Exactly solvable pieces for the spin-3/2 Heisenberg model on a modulated square-octagon lattice, J = (2/3, 1, 1/3, −1/4)

Spins 3/2 sit on an infinite square-octagon lattice with a periodic pattern of couplings. Its 2D cell has four sites (A1, A2, B1, B2), and B1(0,−1) is B1 shifted by (0,−1) cells. Each cell's six bonds form four symmetry classes:
class 1, J₁ = 2/3: A1–A2 (making dimers)
class 2, J₂ = 1: A1–B2, A2–B1 (making dimers)
class 3, J₃ = 1/3: B1–B2 (making dimers)
class 4, J₄ = −1/4: A1–B1(0,−1), A2–B2(−1,0) (making dimers)
H = Σ J Sᵢ·Sⱼ counts each bond once, with ħ = 1. Bound the ground-state energy per site, e.

Decimal bounds are rounded outwards (lower ones down, upper ones up). Gaps and percentages come from the printed numbers.

Let cₖ be the mean of ⟨S·S⟩ over class k. The classes have 1/4, 1/2, 1/4 and 1/2 bonds per site, so e = (1/6)c₁ + (1/2)c₂ + (1/12)c₃ − (1/8)c₄. An operator inequality on a small piece, averaged over its symmetry copies, constrains c₁, c₂, c₃ and c₄ in any state. Minimizing e under such constraints gives a lower bound. A piece's sites are numbered as listed, and a sum of spins shares its letter with its quantum number.

Single bonds allow −15/4 ≤ c₁, c₂, c₃, c₄ ≤ 9/4, so e ≥ −99/32, with the optimum c = (−15/4, −15/4, −15/4, 9/4).

Stars.
(a) On the two-arm star {A1, A2, B2}, K = S₂+S₃ and T = S₁+K give S₁·K = (1/2)T(T+1) − (1/2)K(K+1) − 15/8, with minimum −6 at (K, T) = (3, 3/2) (next −9/2 at (2, 1/2), then −7/2 at (3, 5/2)). Its bonds 1–2 (class 1) and 1–3 (class 2) give c₁ + c₂ ≥ −6, which the last optimum's −15/2 violates.
(b) The two-arm star {B1, A2, B2} has the levels of (a). Its bonds 1–2 (class 2) and 1–3 (class 3) give c₂ + c₃ ≥ −6, which the last optimum's −15/2 violates.
By c₂ ≥ −15/4, c₄ ≤ 9/4, (a) and (b), e = (1/4)c₂ + (1/8)(−c₄) + (1/6)(c₁ + c₂) + (1/12)(c₂ + c₃) ≥ −15/16 − 9/32 − 1 − 1/2 = −87/32, now at c = (−9/4, −15/4, −9/4, 9/4).

Complete multipartite pieces.
(c) On the square {A1, B1, A2, B2} (opposite corners first), K = S₁+S₂, L = S₃+S₄ and T = K+L give K·L = (1/2)T(T+1) − (1/2)L(L+1) − (1/2)K(K+1), with minimum −12 at (K, L, T) = (3, 3, 0) (next −11 at (3, 3, 1)). Its bonds 1–3 (class 1), 1–4, 2–3 (class 2) and 2–4 (class 3) give c₁ + 2c₂ + c₃ ≥ −12, which the last optimum's −12 just meets.
They gain nothing, as c = (−9/4, −15/4, −9/4, 9/4) still satisfies the one inequality kept for these pieces.

Trial states give upper bounds.
Put A2 and B2 down and A1 and B1 up in every cell. Then 1 of 1, 2 of 2, 1 of 1 and 0 of 2 bonds are antiparallel, so c = (−9/4, −9/4, −9/4, 9/4) and e ≤ −63/32 = −1.96875.
On each antiparallel bond of class 1 or 2, with i up and j down, now apply exp(−2iθ SˣᵢSʸⱼ), and write s = sin θ, u = cos θ. These gates commute, and a partner of spin S shortens a site's mean spin by u^(2S). Summing 2S over a site's partners gives m = 6 (A1, A2) and 3 (B1, B2). With g = uᵐ⁻¹, a gated bond's ⟨S·S⟩ is multiplied by gᵢgⱼ + s(gᵢ + gⱼ), and any other's by u^(2S) for each partner that its ends don't share:
  c₁ = −(9/4)u¹⁰ − (9/2)su⁵
  c₂ = −(9/4)u⁷ − (9/4)su² − (9/4)su⁵
  c₃ = −(9/4)u⁶
  c₄ = (9/4)u⁹
At s = 0.18, c ≈ (−2.65434, −2.76988, −2.03831, 1.94005) and e ≤ −2.2396.
Or isolate the bonds {A1, B2} and {A2, B1}, repeated in every cell. Rotation-averaged ground states make all other bonds vanish. So e ≤ (−2 × 15/4)/4 = −15/8 = −1.875.

Each row keeps the pieces above it, except in the last column. Gaps run from the exact fractions above to the −2.2396 of the gated state, relative to its magnitude.
pieces added | inequalities kept for these pieces (the strongest for each left side) | e ≥ | gap | e ≥ from these and single bonds
single bonds | 8 | −3.0938 | 38% | −3.0938
stars | 7 | −2.7188 | 21% | −2.7188
complete multipartite pieces | 1 | −2.7188 | 21% | −2.8438
The last column also rests on:
  for complete multipartite pieces, e = (1/12)c₁ + (1/3)c₂ + (1/8)(−c₄) + (1/12)(c₁ + 2c₂ + c₃) ≥ −5/16 − 5/4 − 9/32 − 1 = −91/32
Of the inequalities kept in all rows together, five aren't printed above, as no bound in the table needs them.

So −2.7188 ≤ e ≤ −2.2396. The gated state leaves slack 0.9801 in c₂ ≥ −15/4, 0.3100 in c₄ ≤ 9/4, 0.5758 in (a) and 1.1918 in (b). Multiplied by 1/4, 1/8, 1/6 and 1/12, that is 51%, 8%, 20% and 21% of the gap of 0.4792. With e ≤ −2.2396, the inequalities above force c₁ ≤ 0.625; c₂ ≤ −2.041; c₄ ≥ −1.584.

Varying J₃ alone needs no new inequality. The bound is then a broken line:
J₃ | optimal c | e ≥
0 to 4/3 | (−9/4, −15/4, −9/4, 9/4) | −81/32 − (9/16)J₃
4/3 to 2 | (−15/4, −9/4, −15/4, 9/4) | −65/32 − (15/16)J₃